Order of two Bloch levels at H in a hexagonal lattice with space group P3̄m1

A particle in the infinite continuum has H = −∇² + V, with

V = −0.4 C₁ + 0.3 C₂
C₁ = cos x + cos y + cos(x − y)
C₂ = cos(x − z) + cos(y + z) + cos(x − y + z)

The coordinates are the phases bᵢ·r of the cell's reciprocal basis, so ∇² = ∂x² + ∂x∂y + ∂y² + 0.25∂z², with energies in units of ħ²b₁²/2m. Reciprocal vectors G = (h, j, l) have integer entries, and |G|² = h² + hj + j² + 0.25l².

At Bloch vectors ±k, with k = (1/3, 1/3, 1/2), sector A is odd under (x, y, z) → (−x + y, y, z) and (−x, −x + y, −z). Sector B is even under (−x, −x + y, −z), and odd under (−x + y, y, z). Bound their lowest levels, E_A and E_B, and Δ = E_B − E_A.

Bounds are rounded outwards (lower ones down, upper ones up), and each term in a sum's upper bound is rounded up. Percentages, and bounds on Δ for this V, come from the printed numbers.

Term by term, V ≥ v = −(0.4×3 + 0.3×3) = −2.1.

Sector A has symmetrized waves of kinetic energy 19/48, 43/48, 67/48, …, of which seven are needed.

function | kinetic energy t | mean square
f₁ = [sin(2x/3 − y/3) − sin(x/3 − 2y/3) − sin(x/3 + y/3)] sin(z/2) | 19/48 | 3/4
f₂ = [sin(2x/3 − y/3) − sin(x/3 − 2y/3) − sin(x/3 + y/3)] sin(3z/2) | 43/48 | 3/4
f₃ = [sin(4x/3 − 2y/3) − sin(2x/3 − 4y/3) − sin(2x/3 + 2y/3)] sin(z/2) | 67/48 | 3/4
f₄ = [sin(4x/3 − 2y/3) − sin(2x/3 − 4y/3) − sin(2x/3 + 2y/3)] sin(3z/2) | 91/48 | 3/4
f₅ = cos(5x/3 − 4y/3 − z/2) − cos(5x/3 − y/3 + z/2) − cos(4x/3 − 5y/3 − z/2) + cos(4x/3 + y/3 + z/2) + cos(x/3 − 5y/3 + z/2) − cos(x/3 + 4y/3 − z/2) | 115/48 | 3
f₆ = cos(5x/3 − 4y/3 + z/2) − cos(5x/3 − y/3 − z/2) − cos(4x/3 − 5y/3 + z/2) + cos(4x/3 + y/3 − z/2) + cos(x/3 − 5y/3 − z/2) − cos(x/3 + 4y/3 + z/2) | 115/48 | 3
f₇ = cos(5x/3 − 4y/3 + 3z/2) − cos(5x/3 − y/3 − 3z/2) − cos(4x/3 − 5y/3 + 3z/2) + cos(4x/3 + y/3 − 3z/2) + cos(x/3 − 5y/3 − 3z/2) − cos(x/3 + 4y/3 + 3z/2) | 139/48 | 3

C₁f₁ = f₁ − f₃ + (1/4) f₅ − (1/4) f₆
C₂f₁ = −(1/2) f₁ + (1/2) f₂ + (1/2) f₃ − (1/2) f₄ + (1/4) f₆ − (1/4) f₇
Vf₁ = −0.55 f₁ + 0.15 f₂ + 0.55 f₃ − 0.15 f₄ − 0.1 f₅ + 0.175 f₆ − 0.075 f₇

So f₁ has energy θ = 19/48 − 0.55 = −37/240, and squared couplings (after normalization) w₂ = 0.15² = 0.0225, w₃ = 0.55² = 0.3025, w₄ = 0.15² = 0.0225, w₅ = 0.1²×4 = 0.04, w₆ = 0.175²×4 = 0.1225 and w₇ = 0.075²×4 = 0.0225. Orthogonal to f₁, H ≥ t + v ≥ 43/48 − 2.1 = −289/240. By the Schur complement, any E below −289/240 with Σ w/(t + v − E) ≤ θ − E is a lower bound. At E = −1.26 the sum is 0.0225/(67/1200) + 0.3025/(667/1200) + 0.0225/(1267/1200) + 0.1625/(1867/1200) + 0.0225/(2467/1200) ≤ 0.403 + 0.545 + 0.022 + 0.105 + 0.011 = 1.086, and θ − E = 1327/1200, so E_A ≥ −1.26. Temple's inequality gives nothing from f₁, since −289/240, the bound on the sector's second level, doesn't exceed θ. V averages 0 in f₃, so f₁ + u f₃ has energy (−37/240 + 1.1 u + (67/48) u²)/(1 + u²), and u = −0.32 gives E_A ≤ −0.32.

Sector B starts at t = 19/48, 43/48, 67/48, …, of which seven are needed.

function | t | mean square
g₁ = [sin(2x/3 − y/3) − sin(x/3 − 2y/3) − sin(x/3 + y/3)] cos(z/2) | 19/48 | 3/4
g₂ = [sin(2x/3 − y/3) − sin(x/3 − 2y/3) − sin(x/3 + y/3)] cos(3z/2) | 43/48 | 3/4
g₃ = [sin(4x/3 − 2y/3) − sin(2x/3 − 4y/3) − sin(2x/3 + 2y/3)] cos(z/2) | 67/48 | 3/4
g₄ = [sin(4x/3 − 2y/3) − sin(2x/3 − 4y/3) − sin(2x/3 + 2y/3)] cos(3z/2) | 91/48 | 3/4
g₅ = sin(5x/3 − 4y/3 − z/2) + sin(5x/3 − y/3 + z/2) − sin(4x/3 − 5y/3 − z/2) − sin(4x/3 + y/3 + z/2) − sin(x/3 − 5y/3 + z/2) − sin(x/3 + 4y/3 − z/2) | 115/48 | 3
g₆ = sin(5x/3 − 4y/3 + z/2) + sin(5x/3 − y/3 − z/2) − sin(4x/3 − 5y/3 + z/2) − sin(4x/3 + y/3 − z/2) − sin(x/3 − 5y/3 − z/2) − sin(x/3 + 4y/3 + z/2) | 115/48 | 3
g₇ = sin(5x/3 − 4y/3 + 3z/2) + sin(5x/3 − y/3 − 3z/2) − sin(4x/3 − 5y/3 + 3z/2) − sin(4x/3 + y/3 − 3z/2) − sin(x/3 − 5y/3 − 3z/2) − sin(x/3 + 4y/3 + 3z/2) | 139/48 | 3

C₁g₁ = g₁ − g₃ + (1/4) g₅ + (1/4) g₆
C₂g₁ = (1/2) g₁ + (1/2) g₂ − (1/2) g₃ − (1/2) g₄ + (1/4) g₆ + (1/4) g₇
Vg₁ = −0.25 g₁ + 0.15 g₂ + 0.25 g₃ − 0.15 g₄ − 0.1 g₅ − 0.025 g₆ + 0.075 g₇

Here θ = 19/48 − 0.25 = 7/48, and w₂ = 0.15² = 0.0225, w₃ = 0.25² = 0.0625, w₄ = 0.15² = 0.0225, w₅ = 0.1²×4 = 0.04, w₆ = 0.025²×4 = 0.0025 and w₇ = 0.075²×4 = 0.0225. E must stay below 43/48 − 2.1 = −289/240. At E = −1.23 the sum is 0.0225/(31/1200) + 0.0625/(631/1200) + 0.0225/(1231/1200) + 0.0425/(1831/1200) + 0.0225/(2431/1200) ≤ 0.871 + 0.119 + 0.022 + 0.028 + 0.012 = 1.052, and θ − E = 1651/1200, so E_B ≥ −1.23. Temple fails, as −289/240 ≤ θ. V averages 0 in g₃, so g₁ + u g₃ has energy (7/48 + 0.5 u + (67/48) u²)/(1 + u²), and u = −0.19 gives E_B ≤ 0.10.

So far −0.91 ≤ Δ ≤ 1.36, which leaves the order open. Now let P project on a sector's n functions of least kinetic energy, listed above or not. Ritz's upper bound ignores the rest. Schur's lower bound keeps the couplings to them, but lowers V to −2.1 among them. Aronszajn's lowers W = V + 2.1 ≥ 0 to WP(PWP)⁻¹PW, and also bounds the second level, which Temple's inequality needs.

sector | n | Ritz (upper) | Schur | Aronszajn | Temple | (upper − best lower)/splitting | time
A | 1 | −0.15 | −1.26 | −1.22 | no bound | 248% | 4 ms
A | 3 | −0.37 | −0.78 | −0.68 | −3.25 | 72% | 4 ms
A | 7 | −0.496 | −0.570 | −0.556 | −0.662 | 14% | 4 ms
A | 16 | −0.5276 | −0.5356 | −0.5348 | −0.5623 | 1.7% | 5 ms
A | 38 | −0.53303 | −0.53320 | −0.53319 | −0.53442 | 0.037% | 7 ms
A | 85 | −0.53316881 | −0.53316924 | −0.53316923 | −0.53317544 | 9.7×10⁻⁵% | 14 ms
B | 1 | 0.15 | −1.23 | −1.21 | no bound | 315% | 4 ms
B | 3 | 0.03 | −0.54 | −0.43 | no bound | 106% | 4 ms
B | 7 | −0.05 | −0.19 | −0.17 | −0.39 | 28% | 4 ms
B | 16 | −0.0960 | −0.1038 | −0.1032 | −0.1448 | 1.7% | 5 ms
B | 38 | −0.100971 | −0.101039 | −0.101036 | −0.101953 | 0.015% | 7 ms
B | 85 | −0.10102549 | −0.10102566 | −0.10102565 | −0.10102978 | 3.7×10⁻⁵% | 14 ms

Hence 0.43214316 ≤ Δ ≤ 0.43214374, and A is lower. Among all the levels at this k (uncertified), E_A is band 1 and E_B is band 2.

First-order perturbation theory gives Δ = 0.3. Second order gives −37/240 − 0.0225/0.5 − 0.3025/1 − 0.0225/1.5 − 0.1625/2 − 0.0225/2.5 ≈ −0.607 for A, which is provably too low, by about 17% of |Δ|. For B it gives 7/48 − 0.0225/0.5 − 0.0625/1 − 0.0225/1.5 − 0.0425/2 − 0.0225/2.5 ≈ −0.007, which is provably too high, by about 22% of |Δ|.

With λV in place of V, the two unrounded second-order sums predict Δ ≈ 0.3 λ + 0.3 λ².

λ | predicted | certified Δ
−1 | 0 | [0.00286, 0.00287]
0.25 | 0.0938 | [0.0919, 0.0920]
0.5 | 0.225 | [0.207, 0.208]
1 | 0.600 | [0.432, 0.433]
2 | 1.80 | [0.738, 0.739]
4 | 6.00 | [1.14, 1.15]